Classical Heisenberg spins on the bcc lattice, with J₁, J₂, J₃, J₅ and J₆

The infinite bcc lattice consists of the integer points (x, y, z) with all three coordinates even or all odd, with metric R² = x² + y² + z². Each site has a classical unit vector S in three dimensions, and H = Σ J Sᵢ·Sⱼ, counting each pair once, with couplings labelled by symmetry class.

class | R² | example | pairs per site
1 | 3 | (0,0,0) to (1,1,1) | 4
2 | 4 | (0,0,0) to (2,0,0) | 3
3 | 8 | (0,0,0) to (2,2,0) | 6
5 | 12 | (0,0,0) to (2,2,2) | 4
6 | 16 | (0,0,0) to (4,0,0) | 3

Bound the ground-state energy per site, E₀, for (J₁, J₂, J₃, J₅, J₆) = (20, 17, 7, 7, −3), (−12, 2, 2, 1, 1), (10, 6, 2, −7, −9) and (10, −2, −1, 2, −2).

Decimal bounds are rounded outwards (lower ones down, upper ones up). The field that saturates the spins is rounded up, and gaps come from the printed bounds.

The Luttinger–Tisza method relaxes |S| = 1 on every site to ⟨|S|²⟩ = 1 on average. The energy is then a quadratic form in Fourier modes, so E₀ ≥ min λ(k), where λ is Λ = ½ Σ J e^(ik·r), summed over the separations r. Here k·r = ux + vy + wz.
Λ = 4J₁ cos u cos v cos w + J₂(cos 2u + cos 2v + cos 2w) + 2J₃(cos 2u cos 2v + cos 2u cos 2w + cos 2v cos 2w) + 4J₅ cos 2u cos 2v cos 2w + J₆(cos 4u + cos 4v + cos 4w)

Symmetric points of the zone give:
k₁ = (0°, 0°, 0°): 4J₁ + 3J₂ + 6J₃ + 4J₅ + 3J₆
k₂ = (180°, 0°, 0°): 3J₂ + 6J₃ + 4J₅ + 3J₆ − 4J₁
k₃ = (90°, 90°, 0°): 4J₅ + 3J₆ − J₂ − 2J₃
k₄ = (90°, 90°, 90°): 6J₃ + 3J₆ − 3J₂ − 4J₅

For (20, 17, 7, 7, −3), in terms of each class's mean C = ⟨Sᵢ·Sⱼ⟩, the energy per site is E = 80C₁ + 51C₂ + 42C₃ + 28C₅ − 9C₆ ≥ −210. A squared sum of the spins a, b, c, … of a cluster is never negative, and averaging it over the cluster's symmetry images constrains these means. Brackets give the classes of its pairs. Elaborate squares can do better than simple ones, but are listed only where they match the best bound from λ.
On the octahedron a (1,1,−1), b (0,0,0), c (2,0,0), d (0,2,0), e (2,2,0), f (1,1,1) [ab, ac, ad, ae, bf, cf, df, ef in class 1; af, bc, bd, ce, de in 2; be, cd in 3], ⟨|a + b + c + d + e + f|²⟩ = 6 + 16C₁ + 10C₂ + 4C₃, so L₁ = 3 + 8C₁ + 5C₂ + 2C₃ ≥ 0.
On the octahedron a (0,0,0), b (0,2,0), c (2,2,0), d (0,0,2), e (2,0,2), f (2,2,2) [ab, ad, bc, cf, de, ef in 2; ac, ae, bd, bf, ce, df in 3; af, be, cd in 5], ⟨|a + b + c + d + e + f|²⟩ = 6 + 12C₂ + 12C₃ + 6C₅, so L₂ = 1 + 2C₂ + 2C₃ + C₅ ≥ 0.
On a (0,0,0), b (0,2,0), c (2,2,0), d (1,1,1), e (0,0,2), f (2,0,2) [ad, bd, cd, de, df in 1; ab, ae, bc, ef in 2; ac, af, be, cf in 3; bf, ce in 5], ⟨|a + b + c + d + e + f|²⟩ = 6 + 10C₁ + 8C₂ + 8C₃ + 4C₅, so L₃ = 3 + 5C₁ + 4C₂ + 4C₃ + 2C₅ ≥ 0.
On a (0,0,0), b (2,2,0), c (1,1,1), d (0,0,2), e (2,2,2) [ac, bc, cd, ce in 1; ad, be in 2; ab, de in 3; ae, bd in 5], L₄ = ⟨|a + b + c + d + e|²⟩ = 5 + 8C₁ + 4C₂ + 4C₃ + 4C₅ ≥ 0. So E + 271/5 = 3L₁ + (8/5)L₂ + (16/5)L₃ + 5L₄ + 9(1 − C₆) ≥ 0.
In floating point, λ = 192, 32, −12, −46 at the symmetric points. The least found is −46, at k₄. A grid of N steps along each reciprocal period misses at most B(2π/N)²/8, where B sums bounds on Λ's second derivatives in those phases. With B = 630, the grids N = 8, 64, 8192 (refined only where needed, in interval arithmetic) each have the least λ = −46, and so prove E₀ ≥ −94.6, −46.76, −46.0001, in 0.1 s.
Coplanar spins at azimuth k·r on the site at r, with k = (90°, 90°, 90°), all at polar angle 90° (as whenever none is given), have C = (0, −1, 1, −1, 1) and E = −46. So −46.0001 ≤ E₀ ≤ −46. Relative to the size of the upper bound, the gaps were 357% (bonds), 18% (squares) and 0.00022% (Luttinger–Tisza, all from the grid and rounding). The lower bound used only ⟨|S|²⟩ = 1, so it holds for every mode. The uniform mode has eigenvalue 192, so at magnetization M, E ≥ −46.0001 + 238.0001M², and a field h ≥ 476.01, which adds −hM, saturates the spins.

For (−12, 2, 2, 1, 1), E = −48C₁ + 6C₂ + 12C₃ + 4C₅ + 3C₆ ≥ −73.
On the rhombus a (1,−1,−1), b (0,0,0), c (2,0,0), d (1,1,1) [ab, ac, bd, cd in 1; bc in 2; ad in 3], ⟨|a − b − c + d|²⟩ = 4 − 8C₁ + 2C₂ + 2C₃, so L₅ = 2 − 4C₁ + C₂ + C₃ ≥ 0.
On the centred square a (0,−2,0), b (−2,0,0), c (0,0,0), d (2,0,0), e (0,2,0) [ac, bc, cd, ce in 2; ab, ad, be, de in 3; ae, bd in 6], ⟨|a + b − 2c + d + e|²⟩ = 8 − 16C₂ + 8C₃ + 4C₆, so L₆ = 2 − 4C₂ + 2C₃ + C₆ ≥ 0.
On a (−2,0,0), b (0,0,0), c (2,0,0), d (0,−2,2), e (0,2,2) [ab, bc in 2; bd, be in 3; ad, ae, cd, ce in 5; ac, de in 6], L₇ = ⟨|a − b + c + d + e|²⟩ = 5 − 4C₂ − 4C₃ + 8C₅ + 4C₆ ≥ 0. So E + 57/2 = 12L₅ + L₆ + (1/2)L₇ ≥ 0.
Here λ = −23, 73, 1, 5 at the symmetric points. A numerical search suggests the line k = (q, q, q). Along it, with t = cos q, λ = 32t⁶ + 24t⁴ − 48t³ − 36t² + 5, which is least at t = 0.8964. The least found is −26.4030, at k = (26.3°, 26.3°, 26.3°). With B = 180, the grids N = 8, 64, 8192 have the least λ = −25.4853, −26.3941, −26.40297, and so prove E₀ ≥ −39.4, −26.62, −26.4030, in 0.5 s.
Coplanar spins with k = (26.3°, 26.3°, 26.3°) have C = (0.720495, 0.607376, 0.368905, 0.224064, −0.262189) and E ≤ −26.4029. So −26.4030 ≤ E₀ ≤ −26.4029. The gaps were 176% (bonds), 7.9% (squares) and 0.00038% (Luttinger–Tisza, all from the grid and rounding).

For (10, 6, 2, −7, −9), E = 40C₁ + 18C₂ + 12C₃ − 28C₅ − 27C₆ ≥ −125.
On the rectangle a (0,0,0), b (2,2,0), c (0,0,2), d (2,2,2) [ac, bd in 2; ab, cd in 3; ad, bc in 5], ⟨|a + b − c − d|²⟩ = 4 − 4C₂ + 4C₃ − 4C₅, so L₈ = 1 − C₂ + C₃ − C₅ ≥ 0.
On a (1,1,−1), b (0,0,0), c (2,0,0), d (0,2,0), e (1,−1,1), f (−1,1,1), g (1,1,1), k (0,0,2), l (2,2,2) [ab, ac, ad, be, bf, bg, ce, cg, df, dg, ek, fk, gk, gl in 1; ag, bc, bd, bk, eg, fg in 2; ae, af, cd, ck, cl, dk, dl, ef, kl in 3; ak, al, cf, de, el, fl in a further class 4, with R² = 11; bl in 5], ⟨|a + 2b + c + d + e + f + g + k − l|²⟩ = 12 + 32C₁ + 18C₂ + 6C₃ − 4C₅, so L₉ = 6 + 16C₁ + 9C₂ + 3C₃ − 2C₅ ≥ 0. So E + 65 = (9/2)L₈ + (5/2)L₉ + (37/2)(1 − C₅) + 27(1 − C₆) ≥ 0.
Here λ = 15, −65, −65, −5 at the symmetric points. The least found is −65, at k₂ and k₃.
Collinear spins with k = (0°, 180°, 0°) have C = (−1, 1, 1, 1, 1) and E = −65. So E₀ = −65. The gaps were 92% (bonds) and 0 (squares).

For (10, −2, −1, 2, −2), E = 40C₁ − 6C₂ − 6C₃ + 8C₅ − 6C₆ ≥ −66.
On (0,0,0), (1,1,1), (2,2,2) [ab, bc in 1; ac in 5], ⟨|a + 2b + c|²⟩ = 6 + 8C₁ + 2C₅, so L₁₀ = 3 + 4C₁ + C₅ ≥ 0. So E + 50 = 8L₁₀ + 8(1 + C₁) + 6(1 − C₂) + 6(1 − C₃) + 6(1 − C₆) ≥ 0.
Here λ = 30, −50, 6, −14 at the symmetric points. The least found is −50, at k₂.
Collinear spins with k = (180°, 0°, 0°) have C = (−1, 1, 1, 1, 1) and E = −50. So E₀ = −50. The gaps were 32% (bonds) and 0 (squares).